The 3dσ level of PN²¹⁺ at R = 0.6 bohr

An electron in ℝ³ has H = −½Δ − 15/r_A − 7/r_B in atomic units, with A and B fixed 0.6 apart. In ξ = (r_A+r_B)/0.6 and η = (r_B−r_A)/0.6, 3dσ has axial angular momentum m = 0, no node in ξ and 2 nodes in η. We enclose the 3dσ eigenvalue E.

Bounds are rounded outwards (lower ones down, upper ones up). Gaps and percentages come from the printed numbers, unless stated otherwise.

At R = 0 the level is the 3d state of charge 22, at −242/9. 1sσ, 2pσ and 3dσ never cross, so at large R they end at −225/2 (n = 1 on A), −225/8 (n = 2 on A) and −49/2 (n = 1 on B), 3dσ with parabolic numbers n₁ = 0, n₂ = 0.

With E = −(50/9)p², 2r_Ar_B(H−E) splits into
X = −∂(ξ²−1)∂ + p²(ξ²−1) − 13.2ξ on ξ > 1 and Y = −∂(1−η²)∂ + p²(1−η²) − 4.8η on |η| < 1.
Let α be X's lowest eigenvalue, and β Y's third. Both grow with p, and they cancel at the p of 3dσ. So any p and λ with α ≥ λ ≥ −β prove E ≥ −(50/9)p², and the reverse inequalities prove the reverse.

For a lower bound take p = 2.65 and λ = −9.65, and put ν = 13.2/2p = 132/53 and x = 5.3(ξ−1). Expand in Laguerre functions, f = e^(−x/2) Σ cₖLₖ(x). X is the diagonal 10.6(k+1/2) − ν(ν−1) − 13.2, plus D†D with D = x d/dx + x/2 − 79/53. D†D is a sum of squares that link neighbouring k. Dropping the squares that reach k ≥ 2 can only lower X + 9.65. It leaves a diagonal tail ≥ 19.2 and this form, exact in the proof and rounded here:
−1.962c₀² + 8.638c₁² + (1.491c₀ + c₁)².
Gaussian elimination, here and below on the exact form, gives the pivots 0.259 (c₀), 1.07 (c₁). Each negative one counts an eigenvalue under λ, and with no negative pivot, α ≥ −9.65.

On series Σ (2l+1)uₗPₗ(η) of Legendre polynomials, Y − 9.65 has the form Σ [(2l+1)(l²+l−14.45)uₗ² + 4.8(l+1)(uₗ−uₗ₊₁)² + 7.0225(l+1)(l+2)(uₗ−uₗ₊₂)²/(2l+3)]. Dropping the squares that reach l ≥ 6 leaves a tail ≥ 27.55 and this symmetric 6×6 band matrix:
l | diagonal | to l+1 | to l+2 | pivot
0 | −4.968 | −4.8 | −4.682 | −4.97
1 | −14.52 | −9.6 | −8.427 | −9.89
2 | −1.530 | −14.4 | −12.04 | 5.49
3 | 40.48 | −19.2 | −15.61 | 29.2
4 | 105.2 | −24 | – | 20.4
5 | 210.7 | – | – | 98.1
With 2 negative pivots, β ≥ 9.65 and E ≥ −(50/9)(2.65)² ≥ −39.02.

For an upper bound keep every square, but set the coefficients with k ≥ 2 or l ≥ 6 to zero, which can only raise α and β. At p = 2.62, λ = −9.7 and ν = 330/131, X + 9.7 gives
−2.087c₀² + 8.393c₁² + (1.519c₀ + c₁)² + (0.5191c₁)²,
which is about −0.63 at (c₀, c₁) = (6, −1), so α < −9.7. Y − 9.7 gives Σ [(2l+1)(l²+l−14.5)uₗ² + 4.8(l+1)(uₗ−uₗ₊₁)² + 6.8644(l+1)(l+2)(uₗ−uₗ₊₂)²/(2l+3)]:
l | diagonal | to l+1 | to l+2 | pivot
0 | −5.124 | −4.8 | −4.576 | −5.12
1 | −14.86 | −9.6 | −8.237 | −10.4
2 | −2.156 | −14.4 | −11.77 | 4.65
3 | 39.59 | −19.2 | −15.25 | 23.9
4 | 123.2 | −24 | – | 8.88
5 | 260.7 | – | – | −61.9
With 3 negative pivots, β < 9.7 and E < −38.13.

Keeping N Laguerre and L Legendre terms, and tuning p, gives these bounds on E. The spreads are the distances between the two bounds on α, and on β, at the true p.
N | L | α spread | β spread | lower | upper | gap/(−E) | time
0 | 0 | – | – | −204 | none | – | 5 ms
2 | 4 | 0.006 | 2 | −47.3 | −36.6 | 28% | 8 ms
2 | 6 | 0.006 | 0.07 | −38.65 | −38.25 | 1.0% | 6 ms
2 | 8 | 0.006 | 0.0003 | −38.304 | −38.270 | 0.089% | 7 ms
3 | 8 | 1×10⁻⁵ | 0.0003 | −38.2771 | −38.2757 | 0.0037% | 7 ms
3 | 10 | 1×10⁻⁵ | 3×10⁻⁷ | −38.275859 | −38.275801 | 0.00015% | 7 ms
4 | 10 | 1×10⁻⁷ | 3×10⁻⁷ | −38.2758160 | −38.2758139 | 5.5×10⁻⁶% | 7 ms
The first row, with no squares, solves 2p + 6.6/p − 43.56/p² = 12. With long cuts but one whole group of squares omitted, the bound is −76.6 without p²(1−η²) (100% too low), −60.1 without 4.8(1−η) (57% too low) and −46.0 without D†D (20% too low).

Uncertified, the eigenfunctions of X and Y for 3dσ have ⟨ξ⟩ = 1.259, ⟨ξ²⟩ = 1.647, ⟨η⟩ = −0.071 and ⟨η²⟩ = 0.508. So ⟨1/r_A⟩ = (10/3)(1.259 − 0.071)/(1.647 − 0.508) = 3.48, ⟨1/r_B⟩ = (10/3)(1.259 + 0.071)/(1.647 − 0.508) = 3.89. Their unrounded values give ⟨−½Δ⟩ = 41.1 and, by the virial theorem, dE/dR = −4.6.

Changing the number of ξ nodes from 0, cuts that reach a gap of 0.01% before rounding give:
level | ξ, η nodes | p | N | L | E
3dσ | 0, 2 | 2.6 | 3 | 8 | [−38.278, −38.275]
4dσ | 1, 2 | 1.8 | 4 | 7 | [−18.215, −18.213]
5dσ | 2, 2 | 1.4 | 5 | 7 | [−10.979, −10.978]
6dσ | 3, 2 | 1.2 | 7 | 7 | [−7.3989, −7.3988]
7dσ | 4, 2 | 0.98 | 11 | 6 | [−5.3392, −5.3386]
Written as −484/(2(n−δ)²), their midpoints have the quantum defects δ ≈ 0.486, 0.355, 0.305, 0.281 and 0.267.